Frustrating spins 1/2 on an 11-site fragment of the face-centred cubic lattice

All 11 sites have spin s = 1/2. H = Σ J Sᵢ·Sⱼ over 22 bonds:
J = 4 on 1–4, 8–9
J = 1 on 2–5, 3–5, 3–7, 4–7, 5–6, 5–9, 5–10, 6–7, 7–10, 7–11
J = x on 2–3, 2–6, 3–4, 3–6, 4–6, 6–9, 6–10, 6–11, 9–10, 10–11
As x rises from 0, bound the first point x* at which the ground state's total spin changes.

Bounds are rounded outwards (lower ones down, upper ones up), and the intercepts and slopes of the states' lines are rounded up. Percentages come from the printed bounds.

Write H = A + xB. For x ≤ 0, Lieb–Mattis applies to the sublattices {1,5,7,8} and {2,3,4,6,9,10,11}, of spins 4×1/2 = 2 and 7×1/2 = 7/2, so S = 3/2. Let E be the lowest energy with S = 3/2, and F that of the other 5 sectors. Certified diagonalization (<0.1 s) gives, at x = 0:
S | multiplets | energy ≥ | slope ⟨B⟩ ≤
1/2 | 132 | −8.670 | 0.611
3/2 | 165 | −9.038 | 1.590
5/2 | 110 | −7.017 | 1.548
7/2 | 44 | −4.216 | 1.519
9/2 | 10 | 0.129 | 2.073
The one sector left out has energy ≥ 4.499.

Split B into solvable pieces, with S(…) summing spins:
  0.5 S₆·S(2,4,9,11) ≥ −0.5×(1/2)×(2 + 1) = −0.75
  0.25 S(2,3,6)² ≥ 0.25×(1/2)×(3/2) = 0.1875; likewise S(6,10,11)²
  0.5 S₃·S(2,4) ≥ −0.5×(1/2)×(1 + 1) = −0.5; likewise S₁₀·S(9,11)
  0.25 S(3,4,6)² ≥ 0.25×(1/2)×(3/2) = 0.1875; likewise S(6,9,10)²
Pairs in several pieces get their full J: 2×0.5 = 1 on 2–3, 2–6, 3–4, 3–6, 4–6 (and pairs equivalent by symmetry). Subtract the squares' s(s+1) terms, 3×0.75 = 2.25. So B ≥ −0.75 + 2×0.1875 − 2×0.5 + 2×0.1875 − 2.25 = −3.25. By Weyl, F ≥ −8.67 − 3.25x while E's state at x = 0 gives E ≤ −9.037 + 1.59x, so x* ≥ 0.367/4.84 ≥ 0.0758.

E and F are concave, so they lie above their chords and below their states' lines ⟨A⟩ + x⟨B⟩. The spin holds while one of E's lines is under F's chords, and has changed once one of F's lines is under E's chords. A coarse scan first finds the spin changed at x = 0.5, so start there.
x = 0.5: E ≥ −8.313 with line −8.95 + 1.277x, and F ≥ −8.668 (S = 1/2) with line −8.193 − 0.948x.
  −9.037 + 1.59x minus F's chord is −0.367 at 0 and 0.426 at 0.5, so x* ≥ 0.5×0.367/0.793 ≥ 0.23.
  −8.193 − 0.948x minus E's chord is 0.845 at 0 and −0.354 at 0.5, so x* ≤ 0.5×0.845/1.199 ≤ 0.36.
x = 0.3: E ≥ −8.584 with line −9.011 + 1.427x, and F ≥ −8.542 (S = 1/2) with line −8.614 + 0.245x.
  [0, 0.3] is safe: at worst, at 0.3, −8.582 < −8.542.
  −9.011 + 1.427x minus F's chord is −0.0409 at 0.3 and 0.3705 at 0.5, so x* ≥ 0.3 + 0.2×0.0409/0.4114 ≥ 0.319.
  −8.614 + 0.245x minus E's chord is 0.0435 at 0.3 and −0.1785 at 0.5, so x* ≤ 0.3 + 0.2×0.0435/0.222 ≤ 0.340.
x = 0.35: E ≥ −8.5133 with line −9.001 + 1.3937x, and F ≥ −8.5381 (S = 1/2) with line −8.2701 − 0.7652x.
  −9.001 + 1.3937x minus F's chord is −0.04089 at 0.3 and 0.024895 at 0.35, so x* ≥ 0.3 + 0.05×0.04089/0.065785 ≥ 0.3310.
  −8.614 + 0.245x minus E's chord is 0.0435 at 0.3 and −0.01495 at 0.35, so x* ≤ 0.3 + 0.05×0.0435/0.05845 ≤ 0.3373.
x = 0.335: E ≥ −8.5343 with line −9.0045 + 1.4038x, and F ≥ −8.5334 (S = 1/2) with line −8.6011 + 0.2024x.
  [0.3, 0.335] is safe: at worst, at 0.335, −8.5342 < −8.5334.
  −9.0045 + 1.4038x minus F's chord is −0.000827 at 0.335 and 0.02493 at 0.35, so x* ≥ 0.335 + 0.015×0.000827/0.025757 ≥ 0.3354.
  −8.6011 + 0.2024x minus E's chord is 0.001004 at 0.335 and −0.01696 at 0.35, so x* ≤ 0.335 + 0.015×0.001004/0.017964 ≤ 0.3359.

So 0.3354 ≤ x* ≤ 0.3359. The width is 0.15% of the lower end, and Weyl's bound reached 23% of that end. To first order in x, S = 1/2 would cross at (−8.67 + 9.038)/(1.59 − 0.611) ≈ 0.376. Classical spins start to cant near 0.250. Further diagonalization finds a ground state with S = 1/2 at x = 0.337, 0.5, 1, 1.5, 2, 3, 5 and 10.